Weighted clusters for the spin-1/2 J–Q model on the trellis lattice, J = (0.8, 1, 0.5), Q = 1

Spins 1/2 sit on the infinite trellis lattice (3³.4²). Its 2D cell has two sites (A1, A2), and A1(1,0) is A1 shifted by (1,0) cells. Each cell's five bonds form three symmetry classes:
class 1, J₁ = 0.8: A1–A1(1,0), A2–A2(1,0) (making chains)
class 2, J₂ = 1: A1–A2, A1–A2(1,0) (making chains)
class 3, J₃ = 0.5: A1–A2(0,1) (making dimers)
H = Σ J Sᵢ·Sⱼ − Q Σ R counts each bond once, with Q = 1 and ħ = 1. Each cell has a term R on the ring A1–A1(1,0)–A2(1,1)–A2(0,1). On a ring 1–2–3–4, R = Π₁₂Π₃₄ + Π₁₄Π₂₃, with the singlet projector Πᵢⱼ = 1/4 − Sᵢ·Sⱼ. Bound the ground-state energy per site, e.

Bounds are rounded outwards (lower ones down, upper ones up). Unless stated otherwise, gaps and percentages come from the printed numbers.

Let c₁, c₂, c₃ be the means of ⟨S·S⟩ over each class and r that of ⟨R⟩ over the rings. Then e = 0.8 c₁ + c₂ + 0.25 c₃ − 0.5 r. One bond has S·S = −3/4, 1/4 at total spin 0, 1, with levels −0.6, 0.2 in class 1; −0.75, 0.25 in class 2; −0.375, 0.125 in class 3. R lies between 0 and 3/2. Term by term, e ≥ −0.6 − 0.75 − (1/2) × 0.375 − (1/2) × 1.5 = −2.2875.

Any state bounds e from above. These repeat a unit along the given cell vectors, perhaps with commuting or disjoint gates on top, so that interval arithmetic can evaluate them on the infinite lattice.
optimized unit | repeated by | e ≤
18 unentangled spins | (4,1) (1,−2) | −0.5364
one 16-site cluster | (4,0) (2,−2) | −0.8110
one 14-site cluster joined by two 4-site and two 3-site gates | (3,−1) (1,2) | −0.9385

For Anderson's cluster bound, spread one cell's total couplings, 1.6 for c₁, 2 for c₂, 0.5 for c₃ and −1 for r, over the matching terms in a cluster, to make an operator W. Averaged over its symmetry copies, ⟨W⟩ = 2e in the ground state, so e ≥ λ/2 for its lowest eigenvalue λ. The weights can be tuned, and other terms added with weights that cancel over equivalent places, since neither changes that average. These are six of 50 clusters tried with tuned weights, each the best trade-off of bound and simplicity in its size range, except V, picked as a weaker contrast:
I, a class-3 bond with five of its eight neighbours: A1, A2(0,1), A1(−1,0), A2(−1,1), A1(−1,1), A1(0,1), A2(1,1)
II, a square with five of its ten neighbours: A1, A1(1,0), A2(1,1), A2(0,1), A1(0,1), A2(1,0), A1(−1,1), A2(−1,1), A1(−1,0)
III, a triangle with six of its seven neighbours and two further sites: A1, A2, A2(1,0), A1(1,0), A1(−1,0), A2(−1,0), A2(2,0), A1(0,−1), A1(1,−1), A1(−1,−1), A1(2,−1)
IV, a triangle with its seven neighbours and three further sites: A1, A2, A2(1,0), A2(0,1), A1(0,−1), A1(1,−1), A2(1,−1), A1(1,0), A1(−1,0), A2(−1,0), A2(2,0), A1(−1,−1), A1(2,−1)
V, a class-1 bond with its seven neighbours and four further sites: A1, A1(1,0), A2(1,0), A2, A2(2,0), A1(−1,0), A1(2,0), A2(0,1), A2(1,1), A2(−1,0), A2(3,0), A1(1,1), A1(−1,1)
VI, a square with its ten neighbours and two further sites: A1, A1(1,0), A2(1,1), A2(0,1), A1(0,1), A2(1,0), A1(1,−1), A2(0,2), A2, A1(1,1), A1(−1,1), A2(2,0), A1(−1,0), A1(2,0), A2(−1,1), A2(2,1)

The table has certified lower bounds on e, with the number of free weights in brackets. The gap is from a row's best bound to the best trial state's energy, relative to 0.8760, that state's depth below the infinite-temperature energy −0.0625.
cluster | sites | bonds by class | equal weights | tuned weights | added pair terms | added four-site terms | gap | seconds
I | 7 | 4+4+2 | −1.3165 | −1.0457 (7) | −1.0395 (12) | −1.0350 (38) | 11% | 0.2
II | 9 | 5+6+3 | −1.1565 | −1.0352 (12) | −1.0335 (26) | not run | 11% | 0.4
III | 11 | 8+6+4 | −1.1148 | −1.0229 (8) | −1.0166 (18) | not run | 8.9% | 0.5
IV | 13 | 8+8+5 | −1.0890 | −1.0126 (10) | −1.0093 (26) | not run | 8.1% | 2
V | 13 | 8+10+2 | −1.2408 | −1.0361 (8) | −1.0168 (24) | not run | 8.9% | 3
VI | 16 | 10+12+6 | −1.0926 | −1.0102 (7) | −1.0046 (17) | not run | 7.5% | 21
On VI, tuned weights close 53% of the gap from −1.0926 and added pair terms 3.6%.

Number the sites of IV from 1 to 13. Each row's terms share its weight evenly.
for | terms | equal weight | mean in a ground state of that W | tuned weight
c₁ | 1–8, 1–9 | 0.4 | −0.455 | 0.16
c₁ | 2–3 | 0.2 | −0.152 | 0.74
c₁ | 2–10, 3–11 | 0.4 | −0.387 | 0.22
c₁ | 5–6 | 0.2 | −0.151 | 0.48
c₁ | 5–12, 6–13 | 0.4 | −0.390 | 0
c₂ | 1–2, 1–3 | 0.5 | −0.078 | 0.78
c₂ | 2–9, 3–8 | 0.5 | 0.044 | 0.63
c₂ | 5–7, 6–7 | 0.5 | −0.091 | 0.45
c₂ | 8–11, 9–10 | 0.5 | −0.143 | 0.14
c₃ | 1–4 | 0.1 | −0.258 | 0.1
c₃ | 2–5, 3–6 | 0.2 | −0.538 | 1.22
c₃ | 10–12, 11–13 | 0.2 | −0.558 | −0.82
r | 5–6–3–2 | −1/3 | 0.984 | −0.21
r | 6–13–11–3, 12–5–2–10 | −2/3 | 1.377 | −0.79
Equal weights let c₁ be −0.455 on 1–8 but −0.151 on the equivalent 5–6. Tuning gives these two terms the weights 0.080 and 0.48, and both means become −0.267 in a mixture of the tuned W's lowest states. For total Sᶻ = 1/2, 3/2, 5/2, 7/2, 9/2, W's lowest levels are −2.0257, −2.0257, −1.9494, −1.8786, −1.7057, and no other sector goes below the least of them. With these rounded weights, interval Cholesky factorization proves W ≥ −2.0257, so e ≥ −1.0129. The table's −1.0126 comes from a separate certificate, with the weights tuned to seven decimals.

That optimum still tells apart operators that the lattice makes equivalent. Added terms equalize the sets (a), (b) and (c) in turn, each the best of up to four tried, using nine of the 16 further free weights.
set | added terms | mean just before its turn | weight
(a) | S·S on 2–6, 3–5 | 0.178 | −0.477
(a) | S·S on 2–12, 3–13 | 0.179 | −0.318
(a) | S·S on 4–8, 4–9 | 0.199 | 0.188
(a) | S·S on 5–10, 6–11 | 0.185 | 0.607
(b) | S·S on 1–5, 1–6 | 0.033 | 0.069
(b) | S·S on 2–4, 3–4 | 0.040 | 0.094
(b) | S·S on 2–7, 3–7 | 0.032 | −0.387
(b) | S·S on 5–9, 6–8 | 0.051 | 0.224
(b) | S·S on 8–13, 9–12 | 0.032 | 0
(c) | S·S on 2–11, 3–10 | 0.091 | 0.08
(c) | S·S on 5–13, 6–12 | 0.087 | −0.1
(c) | S·S on 8–9 | 0.169 | 0.02
The 14 earlier weights are now 0.438, 1.091, 0.661, −0.086, −0.504, 1.006, 0.761, 0.131, 0.102, 0.275, 1.082, −0.857, −0.147, −0.853. With this rounding, W ≥ −2.0195, so e ≥ −1.0098, a gain of 0.0031. With unrounded weights, the three steps bring 41.6%, 44.6% and 13.8% of the gain. The table's −1.0093 comes from a separate certificate, with all 26 free weights tuned to seven decimals.

The best lower bound is the table's entry for VI with added pair terms, whose certificate isn't printed. So −1.0046 ≤ e ≤ −0.9385, which is 0.4021 to 0.4682 below the unentangled state's −0.5364. Diagonalizing 20 sites with periods (5,0) (1,−2) gives an uncertified −1.0010.
uncertified mean | optimum of cluster VI | best trial state | difference × coefficient in e
c₁ | −0.2707 | −0.1838 | 0.0695
c₂ | −0.0392 | −0.0085 | 0.0307
c₃ | −0.5697 | −0.6425 | −0.0182
r | 1.2126 | 1.2448 | −0.0161
The last column adds up to 0.0659, which differs from cluster VI's gap of 0.0661 owing to rounding.

Retuning cluster IV, without added terms, at other values of Q gives these bounds, beside its uncertified means:
Q | e ≥ | c₁ | c₂ | c₃ | r
0.25 | −0.5950 | −0.34 | −0.10 | −0.40 | 0.97
0.5 | −0.7241 | −0.32 | −0.08 | −0.47 | 1.09
0.75 | −0.8647 | −0.29 | −0.06 | −0.53 | 1.16
1.25 | −1.1652 | −0.25 | −0.05 | −0.60 | 1.23
1.5 | −1.3206 | −0.23 | −0.04 | −0.62 | 1.25
2 | −1.6365 | −0.21 | −0.03 | −0.64 | 1.27
Used as a trial state at another Q, the original ground state has energy e + (−0.5 r)(Q − 1), which can't be below that row's bound. Since e ≤ −0.9385, Q = 2 gives r ≤ (−1.6365 + 0.9385)/(−0.5) ≤ 1.396 and Q = 0.25 gives r ≥ (−0.5950 + 0.9385)/0.375 ≥ 0.916.